Five s and d bosons between the U(5), O(6) and SU(3) limits: the lowest L = 0 level

In the interacting boson model of a nucleus, five bosons occupy one s and five d states. With n_d the number of d bosons, d̃_m = (−1)^m d_(−m) and T_k = [d† × d̃] coupled to rank k,
H = −Q·Q + 2 T₄·T₄, Q = d†s + s†d̃ − 0.4 (√7/2) T₂,
in units of the quadrupole strength. Bound E, the lowest energy with angular momentum L = 0.

After allowing for any numerical error, bounds are rounded outwards (lower ones down, upper ones up), and gaps come from the printed numbers. In the pair matrices, diagonal elements are rounded down, and the others away from zero.

Q = 0.6 Q′ + 0.4 Q″ mixes generators of O(6) and SU(3), so Q·Q = 0.6 Q′·Q′ + 0.4 Q″·Q″ − 0.42 T₂·T₂. In the labels σ of O(6) and τ of O(5), Q′·Q′ = σ(σ + 4) − τ(τ + 3), while Q″·Q″ = C/2 − 3L(L + 1)/8 with the SU(3) Casimir C = λ² + μ² + λμ + 3λ + 3μ, and T₂·T₂ = [4n_d(n_d + 5) − 4τ(τ + 3) + L(L + 1)]/14. Also T₄·T₄ = 18n_d(n_d + 5)/35 − [3τ(τ + 3) + L(L + 1)]/14. So at L = 0, H = f − 0.6 σ(σ + 4) − 0.2 C, with f = (201/35) n_d + (201/175) n_d² + (9/175) τ(τ + 3), and E is at least the sum of the parts' minima. This L allows τ = 0, 3 with n_d = τ, τ + 2, …, and f is least at n_d = 0, τ = 0. With σ ≤ 5 and C ≤ 10·13 (at λ = 10, μ = 0), E ≥ 0 − 27 − 26 ≥ −53.00. The first two parts both conserve τ, and together are tridiagonal in n_d, since σ(σ + 4) = 5·9 − P†P with P = d̃·d̃ − s². At τ = 0 the diagonal is (−15, −1.32, 5451/175) and the off-diagonal −0.6·(√200, √168), with no eigenvalue below −19.30. Next, τ = 3 has none below 2.31. So E ≥ −19.30 − 26 ≥ −45.30.

H is also a sum over 10 pairs, once one-body terms are shared among 4 partners. On the pair states (s², d²) of spin 0, (sd, d²) of spin 2 and d² of spin 4, the pair Hamiltonian, rounded so that its lowest eigenvalues can only fall, is [−2.5, −4.4722; −4.4722, 7.8], [−2.67, 1.4967; 1.4967, 3.3371] and 1.0571, with lowest eigenvalues ≥ −4.1708, −3.0223 and 1.0571. So E ≥ 10·(−4.1708) ≥ −41.71. Fixing ⟨L·L⟩ = 0 gives −37.87. That optimum is no state, since its unrounded moments give ⟨T₃·T₃⟩ ≈ −0.98.

Squares of one-body operators can't be negative, so they can be subtracted from H first, as can any multiple of L·L, which vanishes in this sector. The best choice, rounded, is O₁†·O₁ + 0.01 T₃·T₃ + 0.43 L·L, with O₁ = −0.12 d†s + 0.31 s†d̃ + 0.04 (√7/2) T₂. The pair matrices become [−2.536, −4.3058; −4.3058, 11.6359], [−3.4718, 1.4825; 1.4825, 4.5558] and −3.733, with lowest eigenvalues ≥ −3.7417, −3.7369 and −3.733. So E ≥ 10·(−3.7417) ≥ −37.42. Unrounded, the bound is −37.41. Reoptimized, it falls to −37.42 without the squares of rank 2, while any other one kind can be left out to these digits.

The lowest L = 0 states of the three symmetry limits, and diagonalization (30 states), give upper bounds. The relaxations' moments are uncertified.
source | bound on E | ⟨n_d⟩ | ⟨n_d²⟩ | ⟨Q·Q⟩ | ⟨T₄·T₄⟩
U(5) vibrator | ≤ −24.99 | 0 | 0 | 25.00 | 0
O(6) γ-soft rotor | ≤ −32.98 | 1.67 | 4.33 | 46.01 | 6.51
SU(3) rotor | ≤ −21.95 | 2.96 | 10.16 | 45.47 | 11.76
diagonalization | ≤ −37.21 | 1.01 | 2.34 | 44.58 | 3.68
with squares (30 ms) | ≥ −37.41 | 0.97 | 2.47 | 44.94 | 3.77
pairs and L·L (20 ms) | ≥ −37.87 | 0.65 | 3.27 | 45.43 | 3.78
So −37.41 ≤ E ≤ −37.21, with the lower bound from the unrounded squares, which aren't printed. Relative to the quadrupole energy 44.58, the gaps are 35% for the separate Casimirs, 18% for the tridiagonal bound, 1.5% for pairs with ⟨L·L⟩ fixed and 0.45% with squares.

Two lower bounds and the upper bound, for even L up to 8:
L | tridiagonal | with squares | E ≤
0 | −45.30 | −37.41 | −37.21
2 | −40.89 | −34.82 | −33.95
4 | −33.22 | −28.78 | −27.62
6 | −22.13 | −19.27 | −18.14
8 | −7.54 | −6.17 | −5.43
E(2) − E(0) lies between 2.39 and 3.46, and the ratio [E(4) − E(0)]/[E(2) − E(0)] between 2.49 and 4.02, which excludes a harmonic vibrator's 2.